Choosing N-representability conditions beyond P, Q and G: 10 electrons in 8 orbitals of methyl vinyl ether with its C1–O bond stretched to 2.95 Å

Methyl vinyl ether (C₃H₆O, SMILES COC=C, with its heavy atoms numbered from the left), with its C1–O bond stretched from 1.41 to 2.95 Å. Bond lengths in Å: O–C3 1.36; C3–C4 1.32. We keep 10 electrons in 8 localized RHF/6-31G orbitals, and freeze the other 22. Filled in the mean field: 1 = σ(O–C3), 2 = sp(O), 3 = σ(C1–O), 4 = p(O), 5 = π(C3–C4). Empty: 6 = σ*(C1–O), 7 = π*(C3–C4), 8 = σ*(O–C3).

H = Σ h_pq E_pq + ½ Σ (pq|rs)(E_pq E_rs − δ_qr E_ps), where E_pq = a_p†a_q + b_p†b_q, and a and b annihilate up and down electrons. Our bounds are for this finite model, defined by these rounded integrals, with h_pq = h_qp, (pq|rs) = (qp|rs) = (rs|pq) and all others zero. Repulsion integrals under 15 were replaced by their mean field. All energies are in millihartree.
h11 = −5738, h22 = −5654, h33 = −4376, h44 = −5240, h55 = −2949, h66 = −2829, h77 = −3032, h88 = −4312, h12 = −415, h13 = −93, h16 = −96, h18 = −785, h23 = −84, h26 = 32, h28 = −82, h36 = 1379, h38 = −34, h45 = −147, h47 = 534, h57 = −532, h68 = −1
(11|11) = 821, (11|22) = 563, (11|33) = 502, (11|44) = 628, (11|55) = 347, (11|66) = 303, (11|77) = 420, (11|88) = 715, (22|22) = 869, (22|33) = 566, (22|44) = 708, (22|55) = 238, (22|66) = 343, (22|77) = 296, (22|88) = 530, (33|33) = 513, (33|44) = 531, (33|55) = 223, (33|66) = 383, (33|77) = 267, (33|88) = 452, (44|44) = 728, (44|55) = 269, (44|66) = 323, (44|77) = 330, (44|88) = 562, (55|55) = 456, (55|66) = 162, (55|77) = 456, (55|88) = 371, (66|66) = 487, (66|77) = 186, (66|88) = 280, (77|77) = 492, (77|88) = 444, (88|88) = 682
(12|12) = 25, (13|13) = 39, (14|14) = 58, (16|16) = 15, (17|17) = 16, (18|18) = 184, (23|23) = 81, (24|24) = 115, (26|26) = 33, (28|28) = 43, (34|34) = 27, (36|36) = 164, (38|38) = 19, (47|47) = 43, (48|48) = 27, (57|57) = 133, (78|78) = 27
(11|12) = 42, (11|13) = 16, (11|16) = 20, (11|18) = 87, (11|28) = 66, (11|36) = −190, (11|38) = 17, (11|45) = 29, (11|47) = −54, (11|57) = 107, (22|16) = 23, (22|18) = 169, (22|23) = −16, (22|28) = −61, (22|36) = −222, (22|47) = −126, (22|57) = 50, (22|68) = 17, (33|12) = 25, (33|13) = 20, (33|18) = 120, (33|23) = 23, (33|26) = −16, (33|36) = −130, (33|47) = −76, (33|57) = 48, (44|12) = 39, (44|16) = 15, (44|18) = 160, (44|36) = −203, (44|47) = −115, (44|57) = 61, (55|18) = −64, (55|28) = 31, (55|36) = −54, (55|47) = 43, (66|18) = 59, (66|23) = 17, (66|36) = 57, (66|47) = −39, (66|57) = 29, (77|18) = −66, (77|28) = 38, (77|36) = −73, (77|47) = 35, (77|57) = 27, (88|12) = 20, (88|16) = 17, (88|18) = 35, (88|28) = 53, (88|36) = −165, (88|45) = 26, (88|47) = −37, (88|57) = 112
(12|18) = 32, (12|28) = 23, (12|36) = −17, (13|16) = −22, (13|23) = 31, (13|26) = −20, (13|38) = 21, (13|68) = −15, (14|24) = 48, (14|27) = −16, (14|48) = 28, (14|78) = −23, (15|78) = −15, (16|23) = −21, (17|78) = −16, (18|28) = −15, (18|36) = −68, (18|47) = −66, (18|57) = −31, (23|26) = −51, (24|27) = −35, (24|48) = 21, (28|57) = 16, (34|46) = −16, (36|47) = 39, (36|57) = −15, (45|57) = 30, (58|78) = 17

How cheaply can we bound the energy E of the lowest singlet to within 1? The variational 2-RDM (two-electron reduced density matrix) lower bound, or bootstrap, is a semidefinite program. Its unknowns are the one- and two-body moments (expectation values), and it minimizes ⟨H⟩ under conditions that the true state meets. The moments that it finds, the minimizer, need not be those of any state. They can be taken real, and averaged over spin rotations and the changes of orbitals' signs that leave H unchanged. We start with the sum rules ⟨N⟩ = 10, ⟨E_pq N⟩ = 10⟨E_pq⟩ and ⟨S²⟩ = 0, and with ⟨O†O⟩ ≥ 0 for every O that removes two electrons (the P condition), adds two (Q) or moves one (G). At each step we try further conditions, going on to larger ones, up to a limit, if none gains much. We shortlist them by their results, and from that list keep the cheapest that meets the target, or else the cheapest that gains at least two thirds as much as the best.

For orbital 1, say, α1 = a1†a1, β1 = b1†b1, α1′ = 1 − α1, n1 = E11, m1 = 2 − n1, q1 = n1 − 1, S1 is its spin, and z1, s1 and d1 project on zero, single and double occupation. A configuration lists the number of electrons in each orbital. The upper bound comes from a trial state, here the lowest singlet eigenvector, at −27063.21. Its main configurations, with their weights rounded down, are 22212100 51.5%, 22221100 22.7%, 22112200 10.3%, 22211110 4.2%, 22121200 3.6%, 22210120 1.6%. Numbers are computed in floating point unless they are called proved. Proved bounds are rounded outwards. Unproved energies and gains can be off by 1 in their last digit, as we round them so that they add up. Working uses the printed numbers, an expectation value given without working uses the unrounded moments, and a 0 may be a small number rounded.

Step 1. P, Q and G give −27078.94, which leaves a gap of 15.73. We show a few of the moments, rounded, in units of 10⁻³. We mostly pick ones that differ a lot from the trial state's, or that a test below depends on.
moment | meaning | trial state | minimizer
m5 | holes in π(C3–C4) | 411 | 339
q6 | excess electrons in σ*(C1–O) | 158 | −43
s6 | σ*(C1–O) singly occupied | 836 | 673
m4n7 | holes in p(O) times electrons in π*(C3–C4) | 102 | 112
m5n7 | holes in π(C3–C4) times electrons in π*(C3–C4) | 180 | 201
m5q6 | holes in π(C3–C4) times excess electrons in σ*(C1–O) | 61 | 33
E63² | a pair from σ(C1–O) to σ*(C1–O) | −1 | −167
Against the trial state, the minimizer changes the terms of H that move no electrons by −9.6. Among the others, it saves most on moving a pair from σ(C1–O) to σ*(C1–O) (−27.2), then a pair from π(C3–C4) to π*(C3–C4) (−11.5).

To find the numbered tests, we scan thousands of simple inequalities at the minimizer, and pick a few that it breaks, favouring short ones with a large estimated gain. For contrast, we sometimes add one that it meets.

(1) Let T = S2 + S4 + S7, the spin of sp(O), p(O) and π*(C3–C4), and X = s4 − s2 − s7. If just 4 is singly occupied, X = 1 and a spin is left over, so T² ≥ ¾. Otherwise X ≤ 0. So T² ≥ ¾X.
⟨T² − ¾X⟩ = ⟨(3/2) s2 + (3/2) s7 + 2 S2·S4 + 2 S2·S7 + 2 S4·S7⟩ = (3/2)(6) + (3/2)(36) + 2(1) + 2(−1) + 2(−28) = 7, so it holds. The trial state gives 48.

Erdahl's T2 condition is ⟨O†O + OO†⟩ ≥ 0 for any sum O of products of a creator followed by two annihilators. The three-body terms cancel.
(2) This tests the amplitude for moving an electron from σ(C1–O) to σ*(C1–O) with the T2 operators u = b6†a5a7 and v = b3†a5a7, writing (u,v) for ⟨u†v + vu†⟩.
(u,u) = ⟨α5β6′α7 + α5′β6α7′⟩ = ⟨¼ m5 + ¼ n7 + ¼ m5q6 − ¼ m5n7 − ¼ q6n7 + ⅓ S5·S6 + ⅓ S5·S7 + ⅓ S6·S7⟩ = ¼(339) + ¼(117) + ¼(33) − ¼(201) − ¼(40) + ⅓(−179) + ⅓(4) + ⅓(−7) ≈ 1.3
(v,v) = ⟨β3′α5α7 + β3α5′α7′⟩ = ⟨½ m5 − ¼ m3m5 + ¼ m3n7 − ¼ m5n7 + ⅓ S3·S5 + ⅓ S3·S7 + ⅓ S5·S7⟩ = ½(339) − ¼(53) + ¼(35) − ¼(201) + ⅓(−14) + ⅓(0) + ⅓(4) ≈ 111
(u,v) = ⟨b6†b3α5′ − b6†b3α7⟩ = ⟨⅓ E63m5 − ⅓ E63n7 − ⅙ E65E53 − ⅙ E73E67⟩ = ⅓(−95) − ⅓(−44) − ⅙(64) − ⅙(28) ≈ −32
For O = 3u + v, (O,O) = 9(1.3) + 111 + 6(−32) ≈ −69, which is impossible. The trial state gives 11.6. Mixing in 69/80.6 ≈ 86% of the trial state would repair it, so alone it can close at most that much of the gap.

(3) An odd number of electrons in p(O), π(C3–C4) and π*(C3–C4) leaves a net spin. With Y = m4 + m5 − n7 − 1 and T = S4 + S5 + S7, Y + 2Tz is odd, so its square is at least 1, and averaging over rotations gives 3Y² + 4T² ≥ 3.
⟨Y²⟩ = ⟨1 − m4 − m5 + 3 n7 + 2 z4 + 2 z5 + 2 d7 + 2 m4m5 − 2 m4n7 − 2 m5n7⟩ = 1000 − 529 − 339 + 3(117) + 2(3) + 2(42) + 2(40) + 2(90) − 2(112) − 2(201) = 207
⟨T²⟩ = ⟨¾ s4 + ¾ s5 + ¾ s7 + 2 S4·S5 + 2 S4·S7 + 2 S5·S7⟩ = ¾(523) + ¾(255) + ¾(36) + 2(−7) + 2(−28) + 2(4) = 548.5
⟨3Y² + 4T² − 3⟩ = 3(207) + 4(548.5) − 3000 = −185, which is impossible. The trial state gives 8.9.

(4) X = m4 + m5 − n7, or 4 less the electrons in p(O), π(C3–C4) and π*(C3–C4), takes integer values, so X² ≥ X.
⟨X⟩ = ⟨m4 + m5 − n7⟩ = 529 + 339 − 117 = 751
⟨X²⟩ = ⟨m4 + m5 + n7 + 2 z4 + 2 z5 + 2 d7 + 2 m4m5 − 2 m4n7 − 2 m5n7⟩ = 529 + 339 + 117 + 2(3) + 2(42) + 2(40) + 2(90) − 2(112) − 2(201) = 709
⟨½X(X − 1)⟩ = ½(709) − ½(751) = −21, which is impossible. The trial state gives 0.8.

T1 is like T2, but for products of three annihilators. T2′ extends T2 by letting each of its two squares add its own single annihilators, on any of the same orbitals, to O. Braces limit O to some orbitals. Three sets in braces give the orbitals for each of O's three factors. Doublet or quartet limits O to that spin. We can ask that a few orbitals have a positive reduced density matrix, with only the electron numbers and spins that the other orbitals can complete. Its higher moments are new unknowns, shared with any other condition on those orbitals.
A condition's cost is its number of Lagrange multipliers: one for an equation or inequality, and r(r + 1)/2 for each spin block with r rows, which makes 6304 for P, Q and G. Its least eigenvalue is that of its matrix at the current minimizer, in the moments' units, with a row for each distinct product of operators. Its gain is the rise in the bound when we add it and solve again. A density matrix has a row for each allowed state. Higher moments are chosen to make the least eigenvalue as large as possible, even where kept conditions share them.
To search for good orbitals for a type of condition, we estimate the gains of many choices, solve with up to three of the most promising, and list the best. Other candidates may just take the orbitals of a numbered test. In all we solve with 15 conditions, and list 10.
condition | cost | least eigenvalue | gain
(2) alone | 1 | – | 0.54
T2 on {3,6}†{5}{7} | 13 | −7.3 | 0.54
(3) for every choice of orbitals | 56 | – | 1.22
(4) for every choice of orbitals | 56 | – | 0.84
density matrix of {4,5,7} | 105 | −0.93 | 2.88
T2 on {1,3,8}†{5,7}{4,5,7} | 345 | −9.3 | 1.71
T1 on {1,4,5,7,8} | 875 | −13 | 3.61
density matrix of {4,5,7,8} | 902 | −0.30 | 4.09
doublet T2 on {4,5,7}†{1,2,8}{1,6,8} | 903 | −10 | 2.35
T2′ on {1,5,7,8}†{4,5,7}{4,5,7} | 1159 | −9.4 | 2.06
We keep the density matrix of {4,5,7}, and the gap falls to 12.85.

Step 2.
moment | meaning | trial state | minimizer
m5 | holes in π(C3–C4) | 411 | 362
q6 | excess electrons in σ*(C1–O) | 158 | 34
s6 | σ*(C1–O) singly occupied | 836 | 743
E63² | a pair from σ(C1–O) to σ*(C1–O) | −1 | −97
E74E36 | electrons from p(O) to π*(C3–C4) and from σ*(C1–O) to σ(C1–O) | −51 | −10

(5) This tests the amplitude for moving an electron from σ(C1–O) to σ*(C1–O) with the T2 operators u = b6†a5a7, v = b3†a5a7 and w = b3†a4a5.
(u,u) = ⟨α5β6′α7 + α5′β6α7′⟩ = ⟨¼ m5 + ¼ n7 + ¼ m5q6 − ¼ m5n7 − ¼ q6n7 + ⅓ S5·S6 + ⅓ S5·S7 + ⅓ S6·S7⟩ = 9
(v,v) = ⟨β3′α5α7 + β3α5′α7′⟩ = ⟨½ m5 − ¼ m3m5 + ¼ m3n7 − ¼ m5n7 + ⅓ S3·S5 + ⅓ S3·S7 + ⅓ S5·S7⟩ = 126
(w,w) = ⟨β3′α4α5 + β3α4′α5′⟩ = ⟨½ m3 − ¼ m3m4 − ¼ m3m5 + ¼ m4m5 + ⅓ S3·S4 + ⅓ S3·S5 + ⅓ S4·S5⟩ = 36
(u,v) = ⟨b6†b3α5′ − b6†b3α7⟩ = ⟨⅓ E63m5 − ⅓ E63n7 − ⅙ E65E53 − ⅙ E73E67⟩ = −40
(u,w) = ⟨a7†b3†b6a4⟩ = ⟨⅙ E34E76 + ⅓ E74E36⟩ = −3
(v,w) = ⟨−a7†a4β3′ + a7†a4α5′⟩ = ⟨−⅓ E74m3 + ⅙ E74m5 + ⅙ E73E34 + ⅙ E75E54⟩ = 32
For O = 5u + 2v − w, (O,O) = 25(9) + 4(126) + 36 + 20(−40) − 10(−3) − 4(32) = −133, which is impossible. The trial state gives 26.2.

We solve with 20 conditions, and list 12. From a long list like this one we also drop some at random, but never the best of all.
condition | cost | least eigenvalue | gain
(5) with any coefficients | 6 | −4.8 | 0.40
T2 on {3,6}†{5}{4,7} | 46 | −4.9 | 0.41
density matrices of {1,4,8}, {1,6,8} and {3,6,8} | 315 | −0.49 | 1.17
T2′ on {1,2,6,8}†{1,8}{6,8} | 744 | −2.9 | 0.55
density matrix of {1,3,6,8} | 902 | −0.16 | 1.85
density matrix of {4,5,7,8} | 902 | −0.13 | 1.21
doublet T2 on {1,8}†{1,4,5,7}{1,4,5,7,8} | 1176 | −4.6 | 0.98
density matrices of {1,2,6,8} and {1,3,6,8} | 1804 | −0.16 | 3.05
T1 on {1,2,3,4,6,8} | 2695 | −4.8 | 2.18
T2′ on {1,2,4,5,6,7,8}†{1,8}{1,7,8} | 2716 | −4.3 | 1.15
quartet T2 on {1,2,3,5,6,7,8}†{1,5,6,7,8}{4,5,6,7,8} | 5565 | −8.2 | 2.28
T1 on {1,2,3,4,6,7,8} | 6958 | −6.5 | 3.12
We keep the density matrices of {1,2,6,8} and {1,3,6,8}, and the gap falls to 9.80.

Step 3. The unit is now 10⁻⁴.
moment | meaning | trial state | minimizer
m4 | holes in p(O) | 7084 | 6159
q6 | excess electrons in σ*(C1–O) | 1581 | 441
s6 | σ*(C1–O) singly occupied | 8364 | 7402
E63² | a pair from σ(C1–O) to σ*(C1–O) | −8 | −875
E75² | a pair from π(C3–C4) to π*(C3–C4) | −2270 | −2707

We solve with 7 conditions, and list 5.
condition | cost | least eigenvalue | gain
density matrices of {1,4,8}, {1,5,8}, {1,7,8} and {3,6,7} | 420 | −4.8 | 0.83
density matrix of {1,4,7,8} | 902 | −1.3 | 1.65
T2 on {1,2,4,5,7,8}†{5,7}{1,4,5,7,8} | 5559 | −69 | 1.20
T2 on {1,2,4,5,7,8}†{5,7,8}{1,4,5,7,8} | 9486 | −80 | 1.63
all of T1 | 15792 | −110 | 3.78
We keep all of T1, and the gap falls to 6.02.

Step 4.
moment | meaning | trial state | minimizer
m4 | holes in p(O) | 7084 | 6288
q6 | excess electrons in σ*(C1–O) | 1581 | 580
s6 | σ*(C1–O) singly occupied | 8364 | 7511
E63² | a pair from σ(C1–O) to σ*(C1–O) | −8 | −780
E75² | a pair from π(C3–C4) to π*(C3–C4) | −2270 | −2583
Against the trial state, the minimizer changes the terms of H that move no electrons by −4.7. Among the others, it saves most on moving a pair from σ(C1–O) to σ*(C1–O) (−12.7), then a pair from π(C3–C4) to π*(C3–C4) (−4.2).

We solve with 6 conditions, and list 5.
condition | cost | least eigenvalue | gain
density matrices of {1,2,3}, {1,2,4}, {1,2,5} and {1,2,7} | 420 | −0.08 | 0.00
density matrix of {1,4,7,8} | 902 | −0.19 | 0.33
density matrix of {3,5,6,7} | 902 | −0.39 | 0.17
doublet T2 on {1,3,4,5,6,7}†{4,5,6,7}{1,3,4,5,6,7} | 18528 | −28 | 0.22
T2′ on {1,2,3,4,5,6,8}†{4,6,7,8}{3,4,6,7,8} | 19505 | −43 | 1.80
We keep T2′ on {1,2,3,4,5,6,8}†{4,6,7,8}{3,4,6,7,8}, and the gap falls to 4.22.

In one more step we solve with 6 conditions, but the one that we would keep narrows the gap by only 9%. We stop without it.

These four additions cost 37206, and fall short of the target. Leaving out each addition in turn would lose 0.46, 0.41, 1.96 and 1.80. For comparison, P, Q and G would leave 7.61 with all of T1 at a cost of 15792, or 1.30 with all of T2′ at a cost of 164856.

For the conditions that we kept, the Lagrange multipliers write H as a constant plus terms with nonnegative expectation values (a sum-of-squares certificate, too long to print). Rounding them and the trial state, checking in exact arithmetic and rounding the result outwards proves −27067.44 ≤ E ≤ −27063.20.
Evaluating the certificate in the trial state shows where the remaining gap is, rounded so as to add up: 0.02 in P, 0.57 in Q, 1.71 in G, 0.12 in the density matrix of {4,5,7}, 0.29 in the density matrices of {1,2,6,8} and {1,3,6,8}, 0.82 in all of T1 and 0.69 in T2′ on {1,2,3,4,5,6,8}†{4,6,7,8}{3,4,6,7,8}.